Slicing a valley into transverse oscillators

(a) A particle in two dimensions has H = −∇² + V with V = 3x⁴ − 2x³ + 16x⁴y² (ħ²/2m = 1). E₀ is its lowest energy. Bound E₀ from below by solving for y at fixed x, and from above by a trial state.
(b) As in (a), with V = 3x⁴ − 3x³ + 16x⁴y².
(c) As in (a), with V = 3x⁴ − 4x³ + 16x⁴y².

Bounds are rounded outwards (lower ones down, upper ones up). Gaps and percentages come from the rounded numbers as printed.

(a) At fixed x the y oscillator has energy at least 4x². So E₀ is at least the lowest level of a particle on the line, for which now V = 3x⁴ − 2x³ + 4x². For real W(x), integrating ‖ψ′ + Wψ‖² by parts gives H = A†A + U, with A = d/dx + W and U = V + W′ − W². As A†A ≥ 0, E₀ ≥ inf U, and a number lies under U if the difference can be written with no negative term.

With W = ax, U = 3x⁴ − 2x³ + (4 − a²)x² + a, and inf U is largest near a = 2.00. For W = 2x,
  W′ = 2 and W² = 4x²
  U = 3x⁴ − 2x³ + 2
  U − 31/16 = 3x⁴ − 2x³ + 1/16 = (x − 1/2)²[(x + 1/2)² + 2x²] ≥ 0
so E₀ ≥ 31/16 > 1.93.

With W = bx + a, U = 3x⁴ − 2x³ + (4 − b²)x² − 2abx + b − a², and inf U is largest near a = −0.0957 and b = 2.22. For W = 9x/4 − 1/8,
  W′ = 9/4 and W² = 81x²/16 − 9x/16 + 1/64
  U = 3x⁴ − 2x³ − 17x²/16 + 9x/16 + 143/64
  U − 163/80 = 3x⁴ − 2x³ − 17x²/16 + 9x/16 + 63/320 = 3(x² − x/3 − 1/4)² + (5/48)(x + 3/10)² ≥ 0
so E₀ ≥ 163/80 > 2.03.

Upper bound, in the plane. Under ψ², let x and y be independent Gaussians with variances α and β, and means x₀ and 0. The Gaussian has ⟨H⟩ = 1/(4α) + 1/(4β) + 3x₀⁴ − 2x₀³ + 18x₀²α − 6x₀α + 9α² + β(16x₀⁴ + 96x₀²α + 48α²), and α = 1/6, β = 1/2 and x₀ = 0 give E₀ ≤ 3/2 + 1/2 + 1/4 + 2/3 = 35/12 < 2.92.

So 2.03 ≤ E₀ ≤ 2.92, a gap of 33% of the zero-point energy (2.72). Numerically (uncertified) E₀ ≈ 2.659. On the same scale the lower bounds 1.93 and 2.03 miss it by 27% and 23%, and the upper by 9.6%. The problem on the line has its level near 2.344, so slicing causes 50% of the best lower bound's miss.

(b) At fixed x the y oscillator has energy at least 4x². So E₀ is at least the lowest level of a particle on the line, for which now V = 3x⁴ − 3x³ + 4x².

With W = ax, U = 3x⁴ − 3x³ + (4 − a²)x² + a, and inf U is largest near a = 1.81. For W = 2x,
  W′ = 2 and W² = 4x²
  U = 3x⁴ − 3x³ + 2
  U − 5/3 = 3x⁴ − 3x³ + 1/3 = 3(x² − x/2 − 1/6)² + (1/4)(x − 1)² ≥ 0
so E₀ ≥ 5/3 > 1.66.

With W = bx + a, U = 3x⁴ − 3x³ + (4 − b²)x² − 2abx + b − a², and inf U is largest near a = −0.146 and b = 2.12. For W = 11x/5 − 1/5,
  W′ = 11/5 and W² = 121x²/25 − 22x/25 + 1/25
  U = 3x⁴ − 3x³ − 21x²/25 + 22x/25 + 54/25
  U − 15/8 = 3x⁴ − 3x³ − 21x²/25 + 22x/25 + 57/200 = 3(x² − x/2 − 3/10)² + (1/150)(x − 3/2)² + 61x²/300 ≥ 0
so E₀ ≥ 15/8 > 1.87.

Upper bound, in the plane. The Gaussian has ⟨H⟩ = 1/(4α) + 1/(4β) + 3x₀⁴ − 3x₀³ + 18x₀²α − 9x₀α + 9α² + β(16x₀⁴ + 96x₀²α + 48α²), and α = 1/6, β = 1/3 and x₀ = 1/12 give E₀ ≤ 3/2 + 3/4 + 997/6912 + 1873/3888 < 2.88.

So 1.87 ≤ E₀ ≤ 2.88, a gap of 35% of the zero-point energy (2.92). Numerically (uncertified) E₀ ≈ 2.603. On the same scale the lower bounds 1.66 and 1.87 miss it by 32% and 25%, and the upper by 9.5%. The problem on the line has its level near 2.281, so slicing causes 44% of the best lower bound's miss.

(c) At fixed x the y oscillator has energy at least 4x². So E₀ is at least the lowest level of a particle on the line, for which now V = 3x⁴ − 4x³ + 4x².

With W = ax, U = 3x⁴ − 4x³ + (4 − a²)x² + a, and inf U is largest near a = 1.63. For W = 5x/3,
  W′ = 5/3 and W² = 25x²/9
  U = 3x⁴ − 4x³ + 11x²/9 + 5/3
  U − 8/5 = 3x⁴ − 4x³ + 11x²/9 + 1/15 = 3(x² − 2x/3 − 1/30)² + (4/45)(x − 3/4)² + 1/75 ≥ 0
so E₀ ≥ 8/5 = 1.6.

With W = kx² + bx + a, U = (3 − k²)x⁴ − (2bk + 4)x³ + (−2ak − b² + 4)x² + (2k − 2ab)x + b − a², and inf U is largest near a = −0.306, b = 2.12 and k = −0.406. For W = −x²/4 + 2x − 1/4,
  W′ = 2 − x/2 and W² = x⁴/16 − x³ + 33x²/8 − x + 1/16
  U = 47x⁴/16 − 3x³ − x²/8 + x/2 + 31/16
  U − 11/6 = 47x⁴/16 − 3x³ − x²/8 + x/2 + 5/48 = (47/16)(x² − 24x/47 − 1/6)² + 199x²/2256 + 13/576 ≥ 0
so E₀ ≥ 11/6 > 1.83.

Upper bound, in the plane. The Gaussian has ⟨H⟩ = 1/(4α) + 1/(4β) + 3x₀⁴ − 4x₀³ + 18x₀²α − 12x₀α + 9α² + β(16x₀⁴ + 96x₀²α + 48α²), and α = 1/6, β = 1/3 and x₀ = 1/6 give E₀ ≤ 3/2 + 3/4 − 7/432 + 145/243 = 11005/3888 < 2.84.

So 1.83 ≤ E₀ ≤ 2.84, a gap of 29% of the zero-point energy (3.51). Numerically (uncertified) E₀ ≈ 2.513. On the same scale the lower bounds 1.60 and 1.83 miss it by 26% and 19%, and the upper by 9.3%. The problem on the line has its level near 2.181, so slicing causes 49% of the best lower bound's miss.